A nuclear rotor with a frozen quasiparticle at spin 21/2: bounds from sums of squares

A rigid core with rotational constants a_k = 2, 6, 1 carries a fixed angular momentum j = (0, 0, 9/2). Its energy is Σ a_k (S_k − j_k)², less the constant 20.25. On the 22 states of S = 21/2, with [S_x, S_y] = iS_z,
H = 2 S_x² + 6 S_y² + S_z² − 9 S_z.
Bound the lowest eigenvalue E.

Bounds are rounded outwards (lower ones down, upper ones up). Gaps and percentages come from the printed numbers, unless stated otherwise.

A coherent state along the unit vector n has ⟨S_x²⟩ = 105 n_x² + 5.25, so ⟨H⟩ = 210 n_x² + 630 n_y² + 105 n_z² − 94.5 n_z + 47.25. At n = (0, 0, 1), E ≤ 57.75. At the unrounded minimum the curvatures of ⟨H⟩/S are 29.00 and 109.0, so harmonic fluctuations would lower its 57.750 by (√109.0 − √29.00)²/4, to 51.361 (uncertified). With m the projection on the unrounded best n, the states m = 19/2 and 17/2 lie 69.0 and 132 above m = 21/2, and |⟨21/2|H|17/2⟩| ≈ 29.0. Mixing m ≥ 17/2 gives E ≤ 51.667, m ≥ 13/2 gives E ≤ 50.879, m ≥ 5/2 gives E ≤ 50.769 and m ≥ −11/2 gives E ≤ 50.768.

Berezin–Lieb. H is an integral over coherent-state projectors, which resolve the identity, of a function found by S_x → 11.5 n_x and S_x² → 11.5·12 n_x² − 5.75. So E is at least that function's minimum on the sphere. The function is 276 n_x² + 828 n_y² + 138 n_z² − 103.5 n_z − 51.75. Adding −85.56 (n² − 1) and completing squares, E ≥ −51.75 + 85.56 − 51.75²/52.44 ≥ −17.26.

Real squares. Adding −0.6 times the Casimir S_x² + S_y² + S_z² = 120.75 gives H − 72.45 = 1.4 S_x² + 5.4 S_y² + 0.4 S_z² − 9 S_z. Completing each square, E ≥ 72.45 − 4.5²/0.4 ≥ 21.82. Equality would need the sharp values S_x = 0, S_y = 0 and S_z = 11.25, against ΔS_x ΔS_y ≥ |⟨S_z⟩|/2 = 5.625.

Complex squares are positive too, and bring in the commutators:
A = 1.306 S_x + 2.632 iS_y, A†A = 1.705636 S_x² + 6.927424 S_y² − 3.437392 S_z,
B = 0.306 S_z − 3.184, B†B = 0.093636 S_z² − 1.948608 S_z + 10.137856.
With −0.694 times the Casimir,
H − 83.8005 = 1.306 S_x² + 5.306 S_y² + 0.306 S_z² − 9 S_z = A†A/1.306 + B†B/0.306 + r S_y² − 3.184²/0.306,
where r = 5.306 − 2.632²/1.306 ≈ 0.0017 > 0. So E ≥ 83.8005 − 3.184²/0.306 ≥ 50.670.

Diagonalization gives E ≤ 50.76708, which is about 6.98 below the best coherent state's 57.750. Gaps are shares of that 6.98. The ground state's unrounded moments give ⟨A†A/1.306⟩ ≈ 0.0021, ⟨B†B/0.306⟩ ≈ 0.090 and ⟨r S_y²⟩ ≈ 0.0044. The harmonic estimate is too high by 8.5%. The best sums of squares of polynomials of degree d in the spin give these bounds, beside the (uncertified) moments of their dual solutions. Each row has its own certificate, which isn't printed, so d = 1 can beat the rounded squares above.
d | operators | E ≥ | gap | ⟨S_x²⟩ | ⟨S_y²⟩ | ⟨S_z²⟩ | ⟨S_z⟩ | time
1 | 4 | 50.67482 | 1.3% | 10.46 | 2.58 | 107.72 | 10.38 | 20 ms
2 | 9 | 50.76691 | 0.0024% | 10.33 | 2.60 | 107.82 | 10.37 | 60 ms
exact | – | 50.76707 | – | 10.33 | 2.60 | 107.82 | 10.37 | –

For other spins, with the linear terms multiplied by S/10.5, the energy, that scale and each method's gap are below. The row S = 21/2 uses the figures above, and the others unrounded ones.
S | E ≤ | scale | Berezin–Lieb | real squares | d = 1 | d = 2
5/2 | 8.99 | 1.91 | 957% | 345% | 12% | 1.6%
5 | 20.11 | 3.47 | 976% | 392% | 2.0% | 0.037%
21/2 | 50.77 | 6.98 | 975% | 415% | 1.3% | 0.0024%
21 | 133.27 | 13.7 | 970% | 424% | 0.74% | ≤0.01%
42 | 392.76 | 27.2 | 968% | 428% | 0.39% | ≤0.01%